Two-electron density-matrix bounds for singlet dibromocarbene (CBr₂) with C–Br at 3.2 Å, (14e, 10o)

The model geometry, chosen for the singlet, is C2v, with these bond lengths in Å: each C–Br 1.88. Angle: Br1–C–Br2 110°. From there C–Br1 and C–Br2 are set to 3.2 Å, the pieces moving rigidly. H is the Coulomb Hamiltonian of 14 electrons in the 10 natural orbitals of a ¹A₁ CASSCF/cc-pVDZ solution, with 31 inner orbitals (12 a₁, 4 a₂, 4 b₁, 11 b₂) kept full. This finite model is defined by its integrals in double precision, and its lower bounds say nothing about the continuum.

Orbitals (C2v labels; main atomic weights):
1 (b₂), 2 (a₁): nonbonding; Br 4p 100%
3 (a₁): C 2s
4 (a₂): nonbonding π; Br 4p 100%
5 (b₁): nonbonding π; Br 4p 98%
6 (b₂), 7 (a₁): σ(C–Br); Br 4p 66%, C 2p 34%
8 (a₁), 9 (b₂): σ*(C–Br); C 2p 66%, Br 4p 34%
10 (b₁): C 2pπ

The determinant Φ with occupations |2222222000⟩ lies at −5182.1997 hartree. E is H's lowest singlet eigenvalue, in millihartree (mEh) from there, and −E will be called the correlation energy. How closely does each positivity condition bound E, and what does it forbid?

Energy bounds are rounded outwards (lower ones down, upper ones up). The gaps and percentages that follow come from the printed numbers, and are rounded down where marked ≥.

⟨H⟩ is linear in the one- and two-electron density matrices (the moments), so its minimum under conditions that every state obeys is a lower bound, here certified in interval arithmetic. The minimizing moments are called the optimum. With annihilators a, occupations n = a†a and their total N, ⟨B†B⟩ ≥ 0 for any linear combination B of monomials aa (D), a†a† (Q) or a†a (G). For aaa (T1) or a†aa (T2), the three-electron terms cancel in ⟨B†B + BB†⟩ ≥ 0. The moments are spin-invariant, and obey the sum rules ⟨X(N − 14)⟩ = ⟨XS_z⟩ = 0 for X = 1 or a†a. So the 14 electrons form 28 singlet and 63 triplet pairs, and the 6 holes 6 and 9. The 737 distinct moments fill blocks of these sizes.
operators | A₁ | A₂ | B₁ | B₂
D, Q, spin 0 | 20 | 10 | 11 | 14
D, Q, spin 1 | 10 | 10 | 11 | 14
G, spin 0 | 30 | 20 | 22 | 28
G, spin 1 | 30 | 20 | 22 | 28
T1, spin 1/2 | 88 | 77 | 78 | 87
T1, spin 3/2 | 26 | 34 | 30 | 30
T2, spin 1/2 | 268 | 232 | 236 | 264
T2, spin 3/2 | 114 | 111 | 108 | 117

H couples Φ by V = 179 mEh to a function with occupations |2222211110⟩ that lies Δ = 351 above it, so those two alone reach about Δ/2 − √(V² + Δ²/4) = −75. Full CI (1,294 ¹A₁ functions) gives a state Ψ with the leading weights |2222222000⟩ 0.412, |2222211110⟩ 0.140, |2222220200⟩ 0.096, |2222202020⟩ 0.070, |2222200220⟩ 0.037, |2222122001⟩ 0.025 and occupations 1.997, 1.997, 1.954, 1.924, 1.905, 1.478, 1.417, 0.593, 0.530, 0.207. With such a weight, Φ may lie well above the Hartree–Fock determinant, which would make relative gaps look smaller. Another singlet lies only about 10 mEh higher, so an optimum may resemble a mixture of states more than Ψ. Ψ proves E ≤ −249.12 and is numerically exact, so a lower bound's gap to that is its own slack. Among cheaper upper bounds, CISD (74 functions) gives −196, CISDT (308 functions) gives −204 and CISDTQ (785 functions) gives −242.7.

In the ladder, Pauli caps each spin orbital at one electron. An eigenvalue is the least value of a condition's mean square over B with coefficients of norm 1, and the last column has those below −10⁻⁵ of the next two conditions, at each optimum.
conditions | E ≥ | gap | gap over −E | seconds | eigenvalues
D | −10124 | 9874.88 | 3964% | 0.3 | Q −6.0, G −42
D+Pauli | −9642 | 9392.88 | 3770% | 0.3 | Q −1.0, G −11
DQ | −1022 | 772.88 | 310% | 0.3 | G −1.7, T1 −0.50
DG | −373.0 | 123.88 | 50% | 0.4 | Q −0.43, T1 −0.26
DQG | −265.75 | 16.63 | 6.7% | 0.6 | T1 −0.044, T2 −0.073
DQG+T1 | −264.16 | 15.04 | 6.0% | 1.3 | T2 −0.030
DQG+T2 | −251.57 | 2.45 | 0.98% | 13 | T1 −0.0045
DQG+T1+T2 | −251.54 | 2.42 | 0.97% | 15 | –

D alone lets orbital 6 [σ(C–Br)] hold 4.54 electrons, and Pauli closes 4.9% of the D gap.

The D+Pauli optimum violates Q, for example on orbitals 3 [C 2s] and 4 [nonbonding π]. For B = a†₃↑a†₄↑, B†B = (1−n₃↑)(1−n₄↑) = 1 − n₃↑ − n₄↑ + n₃↑n₄↑ has the mean 0.001 in Ψ, but −0.998 in that optimum. In all, Q closes 92% of the D+Pauli gap. Imposing this inequality alone gains next to nothing. All of Q on these 2 orbitals gives E ≥ −9519, or 1.4% of the gain from Q.

The DQ optimum violates G, for example on orbitals 1 [nonbonding] and 10 [C 2pπ]. For B = a†₁↑a₁₀↓, B†B = (1−n₁↑)n₁₀↓ = n₁₀↓ − n₁↑n₁₀↓ has the rounded mean 0.000 in Ψ, but −0.692 in that optimum. In all, G closes 98% of the DQ gap. Imposing this inequality alone gives E ≥ −1020, or 0.3% of the gain from G. All of G on these 2 orbitals gives E ≥ −1020, or 0.3% of that gain.

The DG optimum violates Q, for example on orbital 4 [nonbonding π]. For B = a†₄↑a†₄↓, B†B = (1−n₄↑)(1−n₄↓) = 1 − n₄↑ − n₄↓ + n₄↑n₄↓ has the rounded mean 0.000 in Ψ, but −0.061 in that optimum. In all, Q closes 87% of the DG gap. Imposing this inequality alone gains next to nothing.

The DQG optimum violates T1, for example on orbitals 6, 7 [σ(C–Br)] and 8, 9 [σ*(C–Br)]. Take B₁ = a₈↓a₈↑a₆↑, B₂ = a₉↑a₈↑a₇↓ and B₃ = a₉↓a₉↑a₆↑ (braces are anticommutators).
rounded mean of | Ψ | DQG
{B₁†, B₁} = n₆↑n₈↑n₈↓ + (1−n₆↑)(1−n₈↑)(1−n₈↓) = 1 − n₆↑ − n₈↑ − n₈↓ + n₆↑n₈↑ + n₆↑n₈↓ + n₈↑n₈↓ | 0.203 | 0.207
{B₂†, B₂} = n₇↓n₈↑n₉↑ + (1−n₇↓)(1−n₈↑)(1−n₉↑) | 0.054 | 0.034
{B₃†, B₃} = n₆↑n₉↑n₉↓ + (1−n₆↑)(1−n₉↑)(1−n₉↓) | 0.030 | 0.016
{B₁†, B₂} = [n₈↑ + (1−n₈↑)]a†₆↑a†₈↓a₉↑a₇↓ = a†₆↑a†₈↓a₉↑a₇↓ | −0.025 | 0.015
{B₁†, B₃} = [n₆↑ + (1−n₆↑)]a†₈↑a†₈↓a₉↓a₉↑ = a†₈↑a†₈↓a₉↓a₉↑ | 0.045 | 0.066
{B₂†, B₃} = −[n₉↑ + (1−n₉↑)]a†₇↓a†₈↑a₉↓a₆↑ = −a†₇↓a†₈↑a₉↓a₆↑ | −0.021 | −0.030
For B = B₁ − B₂ − 2B₃, the last column gives ⟨B†B + BB†⟩ = 0.207 + 0.034 + 4×0.016 − 2×0.015 − 4×0.066 − 4×0.030 = −0.109, against 0.163 in Ψ. In all, T1 closes 9.6% of the DQG gap. Imposing this 3×3 block alone gives E ≥ −265.65, or 6.3% of the gain from T1. All of T1 on these 4 orbitals gives E ≥ −265.30, or 28% of that gain.

The DQG optimum violates T2, for example on orbitals 6, 7 [σ(C–Br)] and 8, 9 [σ*(C–Br)]. Take B₁ = a†₈↓a₈↑a₇↑ and B₂ = a†₈↓a₉↑a₆↑.
rounded mean of | Ψ | DQG
{B₁†, B₁} = n₇↑n₈↑(1−n₈↓) + (1−n₇↑)(1−n₈↑)n₈↓ = n₈↓ + n₇↑n₈↑ − n₇↑n₈↓ − n₈↑n₈↓ | 0.119 | 0.118
{B₂†, B₂} = n₆↑(1−n₈↓)n₉↑ + (1−n₆↑)n₈↓(1−n₉↑) | 0.032 | 0.008
{B₁†, B₂} = [(1−n₈↓) + n₈↓]a†₇↑a†₈↑a₉↑a₆↑ = a†₇↑a†₈↑a₉↑a₆↑ | 0.045 | 0.054
In the last column the cross term's size exceeds the Cauchy–Schwarz limit √(0.118×0.008) = 0.031. For B = B₁ − 2B₂, ⟨B†B + BB†⟩ = 0.118 + 4×0.008 − 4×0.054 = −0.066, against 0.067 in Ψ. In all, T2 closes 85% of the DQG gap. Imposing this 2×2 block alone gives E ≥ −265.72, or 0.2% of the gain from T2. All of T2 on these 4 orbitals gives E ≥ −264.99, or 5.4% of that gain.

The DQG+T1 optimum violates T2, for example on orbitals 3 [C 2s], 7 [σ(C–Br)] and 8 [σ*(C–Br)]. Take B₁ = a†₃↓a₈↑a₃↑ and B₂ = a†₃↓a₇↑a₃↑.
rounded mean of | Ψ | DQG+T1
{B₁†, B₁} = n₃↑(1−n₃↓)n₈↑ + (1−n₃↑)n₃↓(1−n₈↑) = n₃↓ − n₃↑n₃↓ + n₃↑n₈↑ − n₃↓n₈↑ | 0.000 | 0.004
{B₂†, B₂} = n₃↑(1−n₃↓)n₇↑ + (1−n₃↑)n₃↓(1−n₇↑) | 0.000 | −0.003
{B₁†, B₂} = [n₃↑(1−n₃↓) − (1−n₃↑)n₃↓]a†₈↑a₇↑ = (n₃↑ − n₃↓)a†₈↑a₇↑ | 0.000 | 0.011
The last column's −0.003 for B₂ is already impossible, and the cross term makes it worse. For B = B₁ − B₂, ⟨B†B + BB†⟩ = 0.004 − 0.003 − 2×0.011 = −0.021, against 0.000 in Ψ. In all, T2 closes 84% of the DQG+T1 gap. Imposing this 2×2 block alone gives E ≥ −263.49, or 5.3% of the gain from T2. All of T2 on these 3 orbitals gives E ≥ −261.71, or 19% of that gain.

The optima's moments, here and above, are uncertified. In this selection, n with no arrow counts both spins, and S is an orbital's spin.
rounded mean of | Ψ | DQG+T1+T2 | DQG+T1 | DQG | DQ
n₁ | 1.997 | 1.986 | 1.969 | 1.977 | 1.252
n₂ | 1.997 | 1.986 | 1.967 | 1.976 | 1.879
n₃ | 1.954 | 1.952 | 1.915 | 1.913 | 1.974
n₄ | 1.924 | 1.889 | 1.859 | 1.883 | 1.213
n₅ | 1.905 | 1.869 | 1.838 | 1.862 | 1.214
n₆ | 1.478 | 1.498 | 1.540 | 1.535 | 1.502
n₇ | 1.417 | 1.438 | 1.466 | 1.469 | 1.606
n₈ | 0.593 | 0.575 | 0.557 | 0.563 | 1.201
n₉ | 0.530 | 0.519 | 0.515 | 0.512 | 1.157
n₁₀ | 0.207 | 0.289 | 0.373 | 0.310 | 1.002
a†₈↑a†₈↓a₇↓a₇↑ | −0.271 | −0.245 | −0.224 | −0.254 | −0.143
a†₉↑a†₉↓a₆↓a₆↑ | −0.253 | −0.231 | −0.224 | −0.246 | −0.184
a†₁₀↑a†₁₀↓a₃↓a₃↑ | −0.119 | −0.106 | −0.120 | −0.134 | 0.000
S₆·S₇ | −0.097 | −0.092 | −0.110 | −0.095 | 0.084
S₈·S₉ | −0.097 | −0.092 | −0.115 | −0.139 | 0.131

So −251.54 ≤ E ≤ −249.12. CISD provably holds at least 196/265.75 ≥ 73.7% of the correlation energy by DQG, and 196/251.54 ≥ 77.9% by DQG+T1+T2.